Exactly solvable pieces for the SU(4) Heisenberg model on the triangular kagome lattice, J = (1, 1)

SU(4) spins, each with four colours, sit on the infinite triangular kagome lattice (a kagome lattice with a small triangle set into each triangle). Its 2D cell has nine sites (A1 to A3, B1 to B6), and B5(0,−1) is B5 shifted by (0,−1) cells. Each cell's 18 bonds form two symmetry classes:
class 1, J₁ = 1: A1–B1, A1–B3, A1–B5(0,−1), A1–B6(0,−1), A2–B1, A2–B2, A2–B4, A2–B5, A3–B2, A3–B3, A3–B4(−1,0), A3–B6(−1,0) (making a connected net)
class 2, J₂ = 1: B1–B2, B1–B3, B2–B3, B4–B5, B4–B6, B5–B6 (making triangles)
H = Σ J Pᵢⱼ counts each bond once, and Pᵢⱼ swaps two sites' colours. Bound the ground-state energy per site, e.

Decimal bounds are rounded outwards (lower ones down, upper ones up). Gaps and percentages come from the printed numbers.

Let pₖ be the mean of ⟨P⟩ over class k. The classes have 4/3 and 2/3 bonds per site, so e = (4/3)p₁ + (2/3)p₂. An operator inequality on a small piece, averaged over its symmetry copies, constrains p₁ and p₂ in any state. Minimizing e under such constraints gives a lower bound. A piece's sites are numbered as listed. The sum C of all swaps within a set equals Σ (column − row) over the boxes of its Young diagram, which has at most four rows, and subsets' diagrams combine by the Littlewood–Richardson rule. Diagrams are given by row lengths, in the order of the C terms.

Single bonds allow −1 ≤ p₁, p₂ ≤ 1, so e ≥ −2, with the optimum p = (−1, −1).

Stars.
(a) On the four-arm star {A1, B1, B3, B5(0,−1), B6(0,−1)}, P₁₂+P₁₃+P₁₄+P₁₅ = C(1…5) − C(2…5) has minimum −3, at [2,1³] [2,1,1] (C = −5, −2), and next −2, for example at [2,2,1] [2,2] (C = −2, 0). Its four bonds of class 1 give 4p₁ ≥ −3, which the last optimum's −4 violates.
(b) The four-arm star {B1, A1, A2, B2, B3} has the levels of (a). Its bonds 1–2, 1–3 (class 1) and 1–4, 1–5 (class 2) give 2p₁ + 2p₂ ≥ −3, which the last optimum's −4 violates.
By (a) and (b), e = (1/6)(4p₁) + (1/3)(2p₁ + 2p₂) ≥ −1/2 − 1 = −3/2, now at p = (−3/4, −3/4).

Simplices gain nothing, as p = (−3/4, −3/4) still satisfies both inequalities kept for these pieces: 2p₁ + p₂ ≥ −3, from equal weights on the triangle {A2, B1, B2}; and 3p₂ ≥ −3, from equal weights on the triangle {B1, B2, B3}.

Complete multipartite pieces gain nothing, as p = (−3/4, −3/4) still satisfies the one inequality kept for these pieces: 2p₁ + 2p₂ ≥ −4, from equal weights on the square {A1, B2, B1, B3} (opposite corners first).

Pieces with weighted inner bonds gain nothing, as p = (−3/4, −3/4) still satisfies all 19 inequalities kept for these pieces, which aren't listed here.

Trial states give upper bounds.
A group of n sites, antisymmetrized in n colours, has P = −1 inside. Between groups of n and m sites with s colours in common, ⟨P⟩ = s/(nm).
Colour {A1, B1, B3} with 1,2,3, {A2, A3, B2} with 2,3,4 and {B4, B5, B6} with 1,2,4, and repeat in every cell. Then p₁ = (4 × (−1) + 8 × 2/9)/12 = −5/27 and p₂ = (4 × (−1) + 2 × 2/9)/6 = −16/27, so e ≤ −52/81 < −0.6419.
Colour {A1} with 1, {A2, B4, B5, B6} with 1,2,3,4 and {A3, B1, B2, B3} with 1,2,3,4, and repeat in every cell. Then p₁ = (4 × (−1) + 8 × 1/4)/12 = −1/6 and p₂ = −1, so e ≤ −8/9 < −0.8888.
Random colours have e = 1/2, and the second state gains 25/18 on that.

Each row keeps the pieces above it, except in the last column. Gaps run from the exact fractions above to the −8/9 of the second state, relative to that gain.
pieces added | inequalities kept for these pieces (the strongest for each left side) | e ≥ | gap | e ≥ from these and single bonds
single bonds | 4 | −2.0000 | 80% | −2.0000
stars | 5 | −1.5000 | 44% | −1.5000
simplices | 2 | −1.5000 | 44% | −2.0000
complete multipartite pieces | 1 | −1.5000 | 44% | −2.0000
pieces with weighted inner bonds | 19 | −1.5000 | 44% | −2.0000
Of the inequalities kept in all rows together, 22 aren't printed above, as no bound in the table needs them.

So −1.5000 ≤ e ≤ −0.8888. The second state leaves slack 7/3 in (a) and 2/3 in (b). Multiplied by 1/6 and 1/3, that is 64% and 36% of the gap of 11/18. With e ≤ −8/9, single bonds and the lettered inequalities force −0.750 ≤ p₁ ≤ −0.166; p₂ ≤ 0.167. Separable pairs have p₁ ≥ 0, so there are entangled bonds in class 1.

With unweighted pieces alone, the bound depends on the number of colours as follows:
colours | inequalities that decide | e ≥
2 | 2p₁ + p₂ ≥ 0 (triangle) | 0
3 | 4p₁ ≥ −2 (four-arm star); 2p₁ + 2p₂ ≥ −2 (four-arm star) | −1
4 | 4p₁ ≥ −3 (four-arm star); 2p₁ + 2p₂ ≥ −3 (four-arm star) | −3/2
5, 6 or 8 | p₁ ≥ −1 (bond); p₂ ≥ −1 (bond) | −2